Positive kernels for the spin-½ chain with Ising couplings 4/(r + 1)², a transverse field and short-range Ising bonds

Each site n ∈ ℤ has a spin Sₙ of length ½ (ħ = 1), and

H = Σₙ Σᵣ J(r) SˣₙSˣₙ₊ᵣ + Σₙ [−0.5 Sᶻₙ + 0.5 SˣₙSˣₙ₊₁],

with J(r) = 4/(r + 1)² for every r ≥ 1. Bound the ground-state energy per site, e, with no cut-off on the range.

Bounds are rounded outwards (lower ones down, upper ones up), and each term of a lower bound, such as the self-energy, is rounded down. Gaps and percentages come from the printed numbers.

For a block of ℓ adjacent spins with total spin T, let Q(ℓ) = (Tˣ)² ≥ 0. Summed over positions, it holds each pair at distance r < ℓ with weight 2(ℓ − r), and each (Sˣₙ)² with weight ℓ. Since J = 1, 4/9, 1/4, 4/25, 1/9, 4/49, … is convex, the numbers a(ℓ) = [J(ℓ − 1) − 2J(ℓ) + J(ℓ + 1)]/2 are positive: a(4) = 37/1800, a(5) ≈ 0.00971, a(6) ≈ 0.00517, a(7) ≈ 0.00301, …. Per site, the sum of a(ℓ)Q(ℓ) over ℓ ≥ 4 is ½G(0) (Sˣₙ)² + Σᵣ G(r) SˣₙSˣₙ₊ᵣ, where G equals J for r ≥ 3 and continues inwards along a straight line, G(2) = 17/50, G(1) = 43/100 and G(0) = 13/25. G is called a positive kernel because this operator is nonnegative. Odd blocks have half-integer spin and Q ≥ 1/4, so it is even at least (1/4)[a(5) + a(7) + …] ≥ 0.0038.

Taking that operator out of H leaves J − G = 57/100 at r = 1 and 47/450 at r = 2, the short-range terms, and the self-energy −(13/50) (Sˣₙ)² = −13/200. Apart from that constant, this is the sum of the translates of

K = (107/200) (Sˣ₁Sˣ₂ + Sˣ₂Sˣ₃) + (47/450) Sˣ₁Sˣ₃ − (1/6) (Sᶻ₁ + Sᶻ₂ + Sᶻ₃),

and so at least K's lowest level per site. The sectors of K begin at −0.3384 for even parity of the number of steps down from all spins up and −0.285 for odd. So e ≥ −0.3384 − 0.065 + 0.0038 = −0.3996.

A matrix-product state of bond dimension 24, with blocks of over 49 spins bounded piecewise by Cauchy–Schwarz, gives e ≤ −0.3592. It has ⟨Q(4)⟩ = 0.25, ⟨Q(5)⟩ = 0.44, ⟨Q(6)⟩ = 0.35, ⟨Q(7)⟩ = 0.54 and ⟨Q(12)⟩ = 0.66. Its Σ a(ℓ)[⟨Q(ℓ)⟩ − min Q(ℓ)] over 4 ≤ ℓ ≤ 49 is 0.0135, which is 33% of the gap from −0.3592 down to −0.3996.

Using only blocks with ℓ ≥ 6 gives G(0), …, G(4) ≈ 0.2585, 0.2290, 0.1995, 0.1701, 0.1406, so J − G ≈ 0.7710, 0.2449, 0.0799, 0.0194. Sharing each remaining term unevenly among its copies on five spins gives

K = 0.34 Sˣ₁Sˣ₂ + 0.2955 Sˣ₂Sˣ₃ + 0.2955 Sˣ₃Sˣ₄ + 0.34 Sˣ₄Sˣ₅ + 0.18 Sˣ₁Sˣ₃ − 0.1151 Sˣ₂Sˣ₄ + 0.18 Sˣ₃Sˣ₅ + 0.03995 Sˣ₁Sˣ₄ + 0.03995 Sˣ₂Sˣ₅ + 0.0194 Sˣ₁Sˣ₅ − 0.02 Sᶻ₁ − 0.22 Sᶻ₂ − 0.02 Sᶻ₃ − 0.22 Sᶻ₄ − 0.02 Sᶻ₅.

The sectors of K begin at −0.34162 for even parity and −0.335 for odd. So e ≥ −0.3417 − 0.0324 (self-energy) + 0.0014 (odd blocks) − 0.0001 (rounding of the couplings) = −0.3728.

Below, couplings that fit in a cluster are bounded by minimizing over density matrices with equal left and right marginals. The longer ones are each set to their least value, −0.25 J(r), or absorbed in a kernel that equals J at those distances. It is the straight line, or an optimized one that may hold any squares of weighted sums of 25 adjacent spins and reweight the odd blocks. A gap is the distance to −0.3592 as a fraction of |e| ≈ 0.3592.

spins | ΣJ beyond the cluster | bond by bond | gap | straight line | gap | optimized | gap | its time
3 | 1.1 | −0.638 | 78% | −0.389 | 8.3% | −0.385 | 7.2% | 0.1 s
4 | 0.89 | −0.609 | 70% | −0.378 | 5.2% | −0.377 | 5.0% | 0.1 s
5 | 0.73 | −0.541 | 51% | −0.372 | 3.6% | −0.370 | 3.0% | 0.07 s
6 | 0.61 | −0.527 | 47% | −0.3688 | 2.7% | −0.3676 | 2.3% | 0.1 s
7 | 0.53 | −0.494 | 38% | −0.3666 | 2.1% | −0.3651 | 1.6% | 0.9 s

Altogether −0.3651 ≤ e ≤ −0.3592. The lower bound comes from the table's optimized entry for seven spins, by a separate certificate that is not printed. On seven spins the optimized kernel leaves a gap of 0.0059, 23 times smaller than the 0.1348 from bounding far bonds one by one. The kernels there, and the uncertified means of SˣₙSˣₙ₊ᵣ, are:

r | J | straight-line G | optimized G | mean with the optimized G | in the trial state
0 | – | 0.154 | 0.105 | – | –
1 | 1.0 | 0.141 | 0.088 | −0.174 | −0.181
2 | 0.44 | 0.128 | 0.075 | 0.150 | 0.159
3 | 0.25 | 0.115 | 0.066 | −0.145 | −0.152
4 | 0.16 | 0.102 | 0.062 | 0.145 | 0.147
5 | 0.11 | 0.089 | 0.061 | −0.150 | −0.144
6 | 0.082 | 0.076 | 0.063 | 0.174 | 0.142